Josephson array at offset charge 1/2 on the cross-linked ladder: moment bootstrap

On the infinite cross-linked ladder (two legs, with both diagonals in every square), each site has a phase θ and an integer charge n = −i∂/∂θ. A site has 2 leg bonds, 1 rung bond and 2 diagonal bonds. With ν = n − 1/2 and θ_ij = θ_i − θ_j,
H = ½ Σ ν_i² − (1/8) Σ_leg cos θ_ij − (1/8) Σ_rung cos θ_ij − (1/8) Σ_diagonal cos θ_ij.
Bound the ground-state energy per site, e.

Bounds and proved ranges are rounded outwards (lower ends down, upper ends up). Gaps come from the rounded bounds.

A first lower bound is an uncertainty relation. Let C + iS = (1/8) Σ_leg exp i(θ − θ_j) + (1/8) exp i(θ − θ_rung) + (1/8) Σ_diagonal exp i(θ − θ_j) around a site, so that C² + S² ≤ 25/64. For A = ν − i(2/3)S, A†A ≥ 0 reads ν² ≥ (2/3)C − (4/9)S². A site's energy is at least ½ν² − ½C ≥ (2/9)C² − (1/6)C − 25/288, so e ≥ −17/144. Using instead ν² ≥ 1/4 and C ≤ 5/8 gives −3/16.

Trial states give the upper bounds 0.0206 from a mean-field product with ⟨n⟩ = 0.50 and |⟨exp iθ⟩| = 0.65; 0.0155 from a product of clusters of 4 sites; 0.0126, 0.0100, 0.0093 and 0.0091 from matrix-product states of bond dimension 2, 4, 8 and 12.

The bootstrap works with the moments of a large periodic lattice's ground state, which stays a ground state when averaged over the space group, complex conjugation, the global phase and (θ, ν) → (−θ, −ν). Let 1 be a neighbour of site 0 across a leg bond, 2 be a neighbour across a rung bond and 3 be a neighbour across a diagonal bond, with a prime for another such neighbour, and average over the choices. Products are Weyl-ordered. Then
e = ½⟨ν²⟩ − (1/8)⟨cos(θ₀ − θ₁)⟩ − (1/16)⟨cos(θ₀ − θ₂)⟩ − (1/8)⟨cos(θ₀ − θ₃)⟩.
Minimizing this under constraints that the ground state obeys gives a lower bound. For any operators O, the matrix ⟨O†O′⟩ is positive (positivity), and ⟨[H, O]⟩ = 0 (stationarity). As no O can lower the energy, the matrix G(O, O′) = ½⟨O†[H, O′] + O′†[H, O]⟩ is positive too (stability). For example,
⟨[H, ν₀ exp i(θ₀ − θ₁)]⟩ = −1/16 − (1/16)⟨cos(θ₁ − θ₁′)⟩ − (1/16)⟨cos(θ₁ − θ₂)⟩ − (1/8)⟨cos(θ₁ − θ₃)⟩ − ⟨ν₀ν₁ cos(θ₀ − θ₁)⟩ + ⟨ν₀² cos(θ₀ − θ₁)⟩ + (1/16)⟨cos(2θ₀ − 2θ₁)⟩ + (1/16)⟨cos(2θ₀ − θ₁ − θ₁′)⟩ + (1/16)⟨cos(2θ₀ − θ₁ − θ₂)⟩ + (1/8)⟨cos(2θ₀ − θ₁ − θ₃)⟩ = 0
⟨[H, ν₀ exp i(θ₀ − θ₂)]⟩ = −1/16 − (1/8)⟨cos(θ₁ − θ₂)⟩ − (1/8)⟨cos(θ₂ − θ₃)⟩ − ⟨ν₀ν₂ cos(θ₀ − θ₂)⟩ + ⟨ν₀² cos(θ₀ − θ₂)⟩ + (1/16)⟨cos(2θ₀ − 2θ₂)⟩ + (1/8)⟨cos(2θ₀ − θ₁ − θ₂)⟩ + (1/8)⟨cos(2θ₀ − θ₂ − θ₃)⟩ = 0
G(ν, ν) = (1/8)⟨cos(θ₀ − θ₁)⟩ + (1/16)⟨cos(θ₀ − θ₂)⟩ + (1/8)⟨cos(θ₀ − θ₃)⟩
G(exp(iθ), exp(iθ)) = 1/2
G(ν exp(iθ), ν exp(iθ)) = 1/8 + (3/2)⟨ν²⟩ + (1/8)⟨cos(θ₀ − θ₁)⟩ + (1/16)⟨cos(θ₀ − θ₂)⟩ + (1/8)⟨cos(θ₀ − θ₃)⟩
G(exp(iθ), ν exp(iθ)) = 1/4 + ⟨ν²⟩

The first rung is positivity for the operators 1, ν₀, and ν_j and exp ±iθ_0j for the 5 neighbours j of site 0. Later rungs add stationarity and stability, which grow with the moments in use, and these groups of operators (not counting any that the first rung has):
phases (30 operators): exp iθ within seven steps
far (32 operators): ν and exp iθ_ij on bonds with an end within one step
two-step (28 operators): exp iθ_ik for two-step paths ijk that contain site 0
doubles (70 operators): exp 2iθ_ij on bonds at site 0, and exp ±i(θ_ji + θ_jk) for paths ijk that contain site 0
kicks (32 operators): exp iθ_i times 1, ν_i, ν_j or exp iθ_ij on the same bonds
currents (20 operators): ν_i exp ±iθ_ij there
integers: ⟨O†N(N − 1)O′⟩ is positive for phase factors O, as N = n₀ or n₀ + n_j is a whole number
Each dual certificate is checked in interval arithmetic. Its residual is controlled by a priori bounds from ⟨ν²⟩ ≤ 0.88, which holds because e is at most the energy of n = 0.

Each row keeps the earlier constraints. Where there was a choice, the first column shows the gap that each candidate would leave, and the best was taken. Gaps to 0.0091 are relative to the best trial state's gain over the state n = 0, which is 1/8 − 0.0091 = 0.1159.
gap if added | added | moments | largest matrix | e ≥ | gap | seconds (other candidates excluded)
– | first rung | 20 | 17 | −0.0757 | 73% | 0.03
phases 73%, far 70%, two-step 67%, doubles 52%, kicks 48%, currents 48%, integers 58%, stationarity 73%, stability 73% | kicks | 71 | 32 | −0.0463 | 48% | 0.04
phases 46%, far 48%, two-step 47%, doubles 48%, currents 48%, integers 25%, stationarity 47%, stability 48% | integers | 176 | 32 | −0.0204 | 25% | 0.1
phases 21%, far 25%, two-step 25%, doubles 25%, currents 17%, stationarity 22%, stability 23% | currents | 182 | 37 | −0.0108 | 17% | 0.1
phases 12%, far 14%, two-step 14%, doubles 15%, stationarity 17%, stability 17% | phases | 266 | 56 | −0.0053 | 12% | 0.2
far 12%, two-step 12%, doubles 12%, stationarity 12%, stability 12% | two-step | 653 | 65 | −0.0046 | 12% | 0.7
far 12%, doubles 11%, stationarity 11%, stability 12% | doubles | 1047 | 135 | −0.0038 | 11% | 2
far 11%, stationarity 10%, stability 10% | stationarity | 1047 | 135 | −0.0028 | 10% | 2
far 10%, stability 10% | stability | 1714 | 135 | −0.0025 | 10% | 10
– | far | 1934 | 155 | −0.0024 | 9.9% | 14
The last rung has 159 stationarity equations. Its gap is 37% without integers, 13% without currents, 11% without doubles, 10% without two-step, 10% without kicks, 10% without phases, 10% without stationarity, 10% without stability and 10% without far.

Some optimal moments of the first and last rungs follow. They are uncertified, and quantities at an optimum use their unrounded values. Extremizing a moment on the last rung, with the energy held below the best trial state's, proves a range for it. A dash marks a first-rung moment that isn't in e, or a range that wasn't calculated.
moment | first rung | last rung | proved range
⟨ν²⟩ | 0.124 | 0.292 | 0.271 to 0.336
⟨cos(θ₀ − θ₁)⟩ | 0.44 | 0.47 | 0.37 to 0.52
⟨cos(θ₀ − θ₂)⟩ | 0.43 | 0.48 | 0.36 to 0.54
⟨cos(θ₀ − θ₃)⟩ | 0.443 | 0.473 | –
⟨ν₀ν₁⟩ | – | −0.044 | –
⟨cos(2θ₀ − 2θ₁)⟩ | – | 0.038 | –
At the last optimum, G(exp(iθ), ν exp(iθ))² ≤ G(exp(iθ), exp(iθ)) G(ν exp(iθ), ν exp(iθ)) reads 0.542² ≤ 0.500 × 0.712. In all, −0.0024 ≤ e ≤ 0.0091.

With kicks, integers, currents, phases and two-step added, at other Josephson couplings:
factor | e ≥ | trial state's e | ⟨ν²⟩
1/4 | 0.0978 | 0.1014 | 0.249 to 0.271
1/2 | 0.0672 | 0.0740 | 0.249 to 0.305
2 | −0.175 | −0.150 | 0.28 to 0.56
4 | −0.581 | −0.558 | 0.42 to 0.80